A Landau-level droplet of six spin-polarized fermions at L = 38 with Coulomb repulsion: bounds from smaller clusters

Six spin-polarized fermions in the plane are restricted to one Landau level, with orbitals of angular momentum 0, 1, 2, … and total angular momentum L = 38, which leaves 454 states. A pair of relative angular momentum m (odd) has the energy V_m = (2m − 1)!!/(2m)!!, which is 1/r in the lowest level, scaled. Bound the least interaction energy E.

Bounds are rounded outwards (lower ones down, upper ones up), the certificate's constant down, and the first term of each S(x) up. Gaps come from the printed numbers.

The energy is Σ V_m n_m, where n_m ≥ 0 is the mean number of pairs with that m, so conditions on the n_m bound it from below. The m of the 15 pairs sum to 6/2 times the part of L that isn't in the centre of mass, so Σ m n_m ≤ 6·38/2 = 114, a mean m ≤ 38/5. The optimum, on the convex hull of V_m, is n₇ = 10.5 and n₉ = 4.5, with V₇ = 429/2048 and V₉ ≈ 0.1855, so E ≥ 10.5·(429/2048) + 4.5·0.1855 → 3.03.

The guiding-centre structure factor at wave number √x is a mean square. Averaged over directions, that says S(x) = 3 exp(x/2) + Σ n_m L_m(x) ≥ 0, with Laguerre's L_m. With the first term rounded up, that optimum has S(0.5) ≈ 3.86 + 10.5·(−0.518) + 4.5·(−0.453) ≈ −3.6. Imposing it at 19 points up to x = 5 gives 3.40, at n₃ ≈ 3.65, n₅ ≈ 5.56 and n₁₃ ≈ 5.79 (rounded afterwards). The rounded certificate is V_m ≥ 0.3762 − 0.0157 m + 0.117 L_m(0.5) for m = 1, 3, …, 37, so E ≥ 15·0.3762 − 0.0157·114 − 0.117·3.86 ≥ 3.40.

Clusters give another bound. Let e_k(M) be the least energy of k particles with angular momentum M. Any k of the six have the same energy per pair as the whole, and a mean internal M ≤ 38(k − 1)/5, so the lower convex hull of e_k over all M ≤ 38 bounds that energy. Only M near the mean are listed, but the hull also takes in the others, bounded by diagonalization or by the hull for k − 1.
k = 3, mean M ≤ 76/5: for M = 11 to 20, e₃ ≥ 0.7785, 0.6986, 0.6986, 0.6823, 0.6234, 0.6234, 0.6117, 0.5682, 0.5682, 0.5597. The hull rests on M = 15 and 18, so E ≥ (15/3)·[(14/15)·0.6234 + (1/15)·0.5682] ≥ 3.09.
k = 4, mean M ≤ 114/5: for M = 18 to 27, e₄ ≥ 1.4733, 1.4733, 1.4423, 1.4038, 1.3289, 1.3289, 1.305, 1.2838, 1.219, 1.219. The hull rests on M = 22 and 26, so E ≥ (15/6)·[(4/5)·1.3289 + (1/5)·1.219] ≥ 3.26.
k = 5, mean M ≤ 152/5: for M = 26 to 35, e₅ ≥ 2.5227, 2.4924, 2.4533, 2.4124, 2.2875, 2.2875, 2.2562, 2.2183, 2.17, 2.1172. The hull rests on M = 30 and 35, so E ≥ (15/10)·[(23/25)·2.2875 + (2/25)·2.1172] ≥ 3.41.

From above, the best single configuration, in the orbitals 3, 5, 6, 7, 8, 9, has n₁, n₃, …, n₁₅ ≈ 2.73, 1.91, 1.75, 1.81, 1.94, 1.95, 1.57, 0.96 and, from all its unrounded n_m, E ≤ 3.90. Diagonalization gives 1.02, 3.85, 2.59, 1.59, 1.37, 1.35, 1.14, 0.88 and E ≤ 3.63.
bound | largest matrix | E ≥ | gap/3.63 | time
pairs | 1 | 3.03 | 17% | –
pairs and S(x) | 1 | 3.40 | 6.3% | 9 ms
k = 3 | 33 | 3.09 | 15% | 10 ms
k = 4 | 249 | 3.26 | 10% | 0.1 s
k = 5 | 540 | 3.41 | 6.1% | 0.4 s

For L = 35 to 40, the best of these methods, rerun at each L, put E in [3.58, 3.72], [3.52, 3.71], [3.46, 3.68], [3.41, 3.63], [3.36, 3.51], [3.32, 3.47].